The best order of 6 unequal ions in a linear harmonic trap

6 classical particles move on the x axis: 3 of kind A (charge q = 1, trap energy 0.5x² − 0.5x) and 3 of kind B (charge q = 3, trap energy 1.5x² − 0.3x). A pair at distance r adds qq′/r. Find the order in the ground state, and enclose its energy E₀.

Bounds, including the cost of other orders, are rounded outwards (lower ones down, upper ones up), and the closest rival's energy down and its slack up. Percentages come from the printed bounds.

In a fixed order each pair energy is convex in x′ − x, so it lies above its tangent at trial positions, a constant force qq′/r². The particles then decouple. With G the net force on one from the others and the linear term, minimizing kx²/2 − Gx, where k = q, gives E ≥ E_trial − Σ (kx − G)²/(2k) for that whole order. Take BBBAAA at −2, −0.5, 0.8, 1.8, 2.5, 3.3. For each later particle, a row gives the distance, the pair energy and the force on that particle.
B₁ | 1.5, 6, 4 | 2.8, 3.214, 1.148 | 3.8, 0.789, 0.2078 | 4.5, 0.667, 0.1481 | 5.3, 0.566, 0.1068
B₂ | 1.3, 6.923, 5.3254 | 2.3, 1.304, 0.5671 | 3, 1, 0.3333 | 3.8, 0.789, 0.2078
B₃ | 1, 3, 3 | 1.7, 1.765, 1.0381 | 2.5, 1.2, 0.48
A₄ | 0.7, 1.429, 2.0408 | 1.5, 0.667, 0.4444
A₅ | 0.8, 1.25, 1.5625
particle | G | kx | slack
B₁ | −5.3107 | −6 | 0.079
B₂ | −2.1336 | −1.5 | 0.067
B₃ | 2.2553 | 2.4 | 0.0035
A₄ | 1.7897 | 1.8 | 5.3×10⁻⁵
A₅ | 2.4978 | 2.5 | 2.4×10⁻⁶
A₆ | 3.3015 | 3.3 | 1.1×10⁻⁶
The rows' pair energies sum to 11.236 + 10.016 + 5.965 + 2.096 + 1.25, and the trap adds 14.235. The minimum for BBBAAA is therefore in [44.64, 44.80].

trial for BBBAAA | lower | upper | gap/E₀
equal spacing 1 from −1.5, matched to the equilibrium | 30 | 48 | 40%
equilibrium rounded to 0.1 | 44.64 | 44.80 | 0.36%
equilibrium rounded to 0.01 | 44.7655 | 44.7691 | 0.0080%
equilibrium rounded to 0.001 | 44.7686514 | 44.7686607 | 2.1×10⁻⁵%

The closest rival, BBABAA, taken at −1.96, −0.55, 0.4, 1.31, 2.39, 3.22, has the unbalanced forces 0.002, −0.007, −0.038, 0.042, −0.011, 0.003, so it can't go below its energy less its slack, 45.460 − 0.002 = 45.458. Certifying all 20 orders at their equilibria, in interval arithmetic, took 0.03 s. The table has the lowest 14 and the highest two.
rank | order | spacings | E, at least
1 | BBBAAA | 1.42, 1.31, 1.01, 0.70, 0.80 | 44.7686594
2 | BBABAA | 1.41, 0.95, 0.91, 1.08, 0.83 | 45.460
3 | BABBAA | 1.04, 0.93, 1.29, 1.09, 0.84 | 45.90
4 | ABBBAA | 1.15, 1.33, 1.31, 1.10, 0.84 | 46.00
5 | BBAABA | 1.40, 0.92, 0.60, 0.90, 1.25 | 46.46
6 | BABABA | 1.03, 0.92, 0.94, 0.93, 1.26 | 46.81
7 | ABBABA | 1.15, 1.32, 0.95, 0.94, 1.26 | 46.90
8 | BAABBA | 1.00, 0.61, 0.87, 1.31, 1.27 | 47.45
9 | ABABBA | 1.14, 0.96, 0.90, 1.32, 1.28 | 47.45
10 | AABBBA | 0.78, 0.98, 1.28, 1.34, 1.28 | 47.78
11 | BBAAAB | 1.40, 0.91, 0.58, 0.59, 0.92 | 47.81
12 | BABAAB | 1.03, 0.92, 0.91, 0.61, 0.94 | 48.13
13 | ABBAAB | 1.15, 1.32, 0.92, 0.61, 0.94 | 48.22
14 | ABABAB | 1.14, 0.96, 0.89, 0.95, 0.97 | 48.67
19 | AABABB | 0.78, 0.97, 0.92, 0.89, 1.37 | 49.65
20 | AAABBB | 0.76, 0.65, 0.89, 1.25, 1.39 | 50.13
The first equilibrium's energy is at most 44.7686595. So 44.7686594 ≤ E₀ ≤ 44.7686595, and the ground state is BBBAAA. Any other order costs at least 0.69 more, about 1.5% of E₀.